Testing the pair occupations of four fermion modes

Let pᵢ = ⟨nᵢ⟩ and pᵢⱼ = ⟨nᵢnⱼ⟩, in percent. Does any state, with any mixture of particle numbers, have these values?
  (a) p₁ = 45, p₂ = 35, p₃ = 70, p₄ = 75, p₁₂ = 10, p₁₃ = 25, p₁₄ = 45, p₂₃ = 15, p₂₄ = 25, p₃₄ = 55
  (b) p₁ = 64, p₂ = 46, p₃ = 66, p₄ = 58, p₁₂ = 34, p₁₃ = 36, p₁₄ = 24, p₂₃ = 38, p₂₄ = 32, p₃₄ = 34
  (c) p₁ = 24, p₂ = 54, p₃ = 36, p₄ = 64, p₁₂ = 24, p₁₃ = 10, p₁₄ = 10, p₂₃ = 26, p₂₄ = 40, p₃₄ = 26
  (d) p₁ = 48, p₂ = 42, p₃ = 60, p₄ = 30, p₁₂ = 18, p₁₃ = 48, p₁₄ = 16, p₂₃ = 30, p₂₄ = 0, p₃₄ = 16

(a) A two-body density matrix must obey the N-representability conditions D, G and Q. Their diagonal parts say that a pair's four outcomes have nonnegative probabilities, pᵢⱼ, pᵢ − pᵢⱼ, pⱼ − pᵢⱼ and 100 − pᵢ − pⱼ + pᵢⱼ:
modes | both | first only | second only | neither
1 2 | 10 | 35 | 25 | 30
1 3 | 25 | 20 | 45 | 10
1 4 | 45 | 0 | 30 | 25
2 3 | 15 | 20 | 55 | 10
2 4 | 25 | 10 | 50 | 15
3 4 | 55 | 15 | 20 | 10
For three modes, the unknown ⟨nᵢnⱼnₖ⟩ cancels between opposite outcomes. All three agree with probability 100 − pᵢ − pⱼ − pₖ + pᵢⱼ + pᵢₖ + pⱼₖ (the T1 condition), and i alone differs with pᵢ − pᵢⱼ − pᵢₖ + pⱼₖ (T2):
modes | agree | each alone differs
1 2 3 | 0 | 25, 35, 40
1 2 4 | 25 | 15, 45, 15
1 3 4 | 35 | 30, 35, 0
2 3 4 | 15 | 50, 25, 10

All pass, and a mixture of occupations has these values: 15% 0010, 15% 0011, 10% 0100, 15% 0111, 10% 1001, 25% 1011, 10% 1101.

(b) For pairs:
modes | both | first only | second only | neither
1 2 | 34 | 30 | 12 | 24
1 3 | 36 | 28 | 30 | 6
1 4 | 24 | 40 | 34 | 2
2 3 | 38 | 8 | 28 | 26
2 4 | 32 | 14 | 26 | 28
3 4 | 34 | 32 | 24 | 10
For triples:
modes | agree | each alone differs
1 2 3 | 32 | 32, 10, 26
1 2 4 | 22 | 38, 4, 36
1 3 4 | 6 | 38, 20, 36
2 3 4 | 34 | 10, 26, 30

All pass. But X = n₁ − n₂ + n₃ + n₄ − 1 is a whole number, so X(X − 1)/2 ≥ 0. As n² = n, its mean in percent would be
  100 − p₁ + 2p₂ − p₃ − p₄ − p₁₂ + p₁₃ + p₁₄ − p₂₃ − p₂₄ + p₃₄ = 100 − 64 + 92 − 66 − 58 − 34 + 36 + 24 − 38 − 32 + 34 = −6,
so no state has these values.

(c) For pairs:
modes | both | first only | second only | neither
1 2 | 24 | 0 | 30 | 46
1 3 | 10 | 14 | 26 | 50
1 4 | 10 | 14 | 54 | 22
2 3 | 26 | 28 | 10 | 36
2 4 | 40 | 14 | 24 | 22
3 4 | 26 | 10 | 38 | 26
For triples:
modes | agree | each alone differs
1 2 3 | 46 | 16, 14, 24
1 2 4 | 32 | 30, 0, 38
1 3 4 | 22 | 30, 10, 38
2 3 4 | 38 | 14, 24, 24

All pass, and a mixture of occupations has these values: 12% 0000, 24% 0001, 10% 0010, 14% 0101, 16% 0111, 14% 1100, 10% 1111.

(d) For pairs:
modes | both | first only | second only | neither
1 2 | 18 | 30 | 24 | 28
1 3 | 48 | 0 | 12 | 40
1 4 | 16 | 32 | 14 | 38
2 3 | 30 | 12 | 30 | 28
2 4 | 0 | 42 | 30 | 28
3 4 | 16 | 44 | 14 | 26
For triples:
modes | agree | each alone differs
1 2 3 | 46 | 12, 42, 0
1 2 4 | 14 | 14, 40, 32
1 3 4 | 42 | 0, 12, 46
2 3 4 | 14 | 28, 14, 44

All pass, and a mixture of occupations has these values: 14% 0000, 14% 0001, 12% 0100, 12% 0110, 14% 1010, 16% 1011, 18% 1110.